The form factor and mean inverse radius of a valence electron in Hellmann's pseudopotential, for l = 1

One particle moves in the 3D continuum with H = −½∇² + V, where V = −1/r + 3 exp(−r)/r. Its lowest state with angular momentum l = 1 is ψ, with energy E₀. Enclose the form factor F = ⟨sin(qr)/(qr)⟩ at q = 1/4 and the mean inverse radius ⟨1/r⟩, using trial functions that are r exp(−κr) times a polynomial of n terms. Bounds are rounded outwards. Widths are taken from the printed bounds; other table entries, intermediate steps and diagnostics use unrounded values.

The bound τ is rounded up, except where it multiplies another number. The table's energies E are rounded up too.

The core term is positive, so V ≥ −1/r, and the second l = 1 level is at least that Coulomb problem's, β = −1/18.

Take the radial trial function φ = (1 + 2r)g, with g = r exp(−r/2). Averages over the density g²r² are [rᵏ exp(−μr)] = (1/24)(k + 4)!/(1 + μ)^(k + 5). Hφ = hg, with h = −4/r + 7/8 − r/4 + (3/r + 6) exp(−r). The squared norm is 1 + 20 + 120 = 141, while [(1 + 2r)h] = −1 − 57/8 + 15/2 − 15 + 3/64 + 3/8 + 15/16 = −913/64 ≈ −14.2656 and [h²] = 10039/6912 ≈ 1.45240. So E ≈ −0.10117, which before rounding leaves the variance σ² ≈ 6.4412×10⁻⁵. By Temple and Eckart, φ's angle to ψ has tan θ ≤ τ = σ/(β − E) = 0.0080257/0.045619 ≈ 0.17593.

Expanding ⟨ψ|A|φ⟩ about either state shows that their means differ by at most τ(Δ + Δ_ψ), where Δ and Δ_ψ are the standard deviations of A in φ and ψ. For A = sin(r/4)/(r/4), φ has ⟨A⟩ ≈ 0.5676 and ⟨A²⟩ ≈ 0.38629, so Δ = 0.2533. The gap limits ψ's spread: Aψ's excited part has the energy ½⟨A′²⟩, so Δ_ψ² ≤ ⟨A′²⟩/(2(β − E)) ≤ 0.4139², as |A′| ≤ 1/8. So ⟨A⟩ ≤ 0.5676 + 0.1759×(0.2533 + 0.4139) ≈ 0.6850, and likewise ⟨A⟩ ≥ 0.450.

For A = 1/r, φ has ⟨A⟩ = 97/564 ≈ 0.1720 and ⟨A²⟩ = 61/1692, so Δ = 0.08045. For l = 1, the kinetic energy T obeys T/2 − 1/r ≥ −1/4, so T ≤ 2(H + 1/4), and Hardy's 1/r² ≤ 8T/9 gives Δ_ψ² ≤ 0.2646 − ⟨A⟩² ≤ 0.4949², with the lower bound found next. So ⟨A⟩ ≤ 0.1720 + 0.1759×(0.08045 + 0.4949) ≈ 0.274. From below, A ≥ 0 is enough (Weinhold): ⟨A⟩ ≥ ⟨ψ|A|φ⟩²/0.1720 ≥ (0.1720 − 0.1759×0.08045)²/(0.1720(1 + τ²)) ≈ 0.1404.

Each row takes the round κ with the least τ, in a range set by a numerical estimate of ⟨r⟩, with round coefficients up to n = 2 and Ritz vectors beyond, all evaluated in exact rationals. The times leave out the search:
n | κ | ms | E | σ | τ | F in φ | in ψ | ⟨1/r⟩ in φ | in ψ
1 | 1/4 | 0.3 | −0.0891203 | 0.0323 | 0.963 | 0.3072 | [−0.49, 1.00] | 0.1250 | [0.012, 0.710]
2 | 1/2 | 1 | −0.101174 | 0.00803 | 0.176 | 0.5676 | [0.450, 0.685] | 0.1720 | [0.140, 0.274]
3 | 1/2 | 2 | −0.101536 | 0.00682 | 0.149 | 0.6024 | [0.505, 0.700] | 0.1817 | [0.153, 0.268]
4 | 1/2 | 3 | −0.101603 | 0.00464 | 0.101 | 0.5999 | [0.533, 0.667] | 0.1820 | [0.163, 0.240]
6 | 2/3 | 7 | −0.101607 | 0.00269 | 0.0584 | 0.5999 | [0.561, 0.639] | 0.1820 | [0.171, 0.216]
8 | 2/3 | 8 | −0.101609 | 0.000312 | 0.00678 | 0.5998 | [0.5953, 0.6044] | 0.1820 | [0.1808, 0.1859]
12 | 4/5 | 150 | −0.101609 | 2.65×10⁻⁵ | 0.000576 | 0.59984 | [0.59946, 0.60022] | 0.18200 | [0.18190, 0.18233]

The last intervals are 0.13% and 0.24% of their middles wide. Finite differences (uncertified) give F = 0.5998 and ⟨1/r⟩ = 0.1820, and the rest of the spectrum from −0.0481, so β keeps 86% of the gap. The worked φ's true tan θ is 0.068, against 0.18. For F, the true Δ_ψ is 0.247, against the last row's bound of 0.412.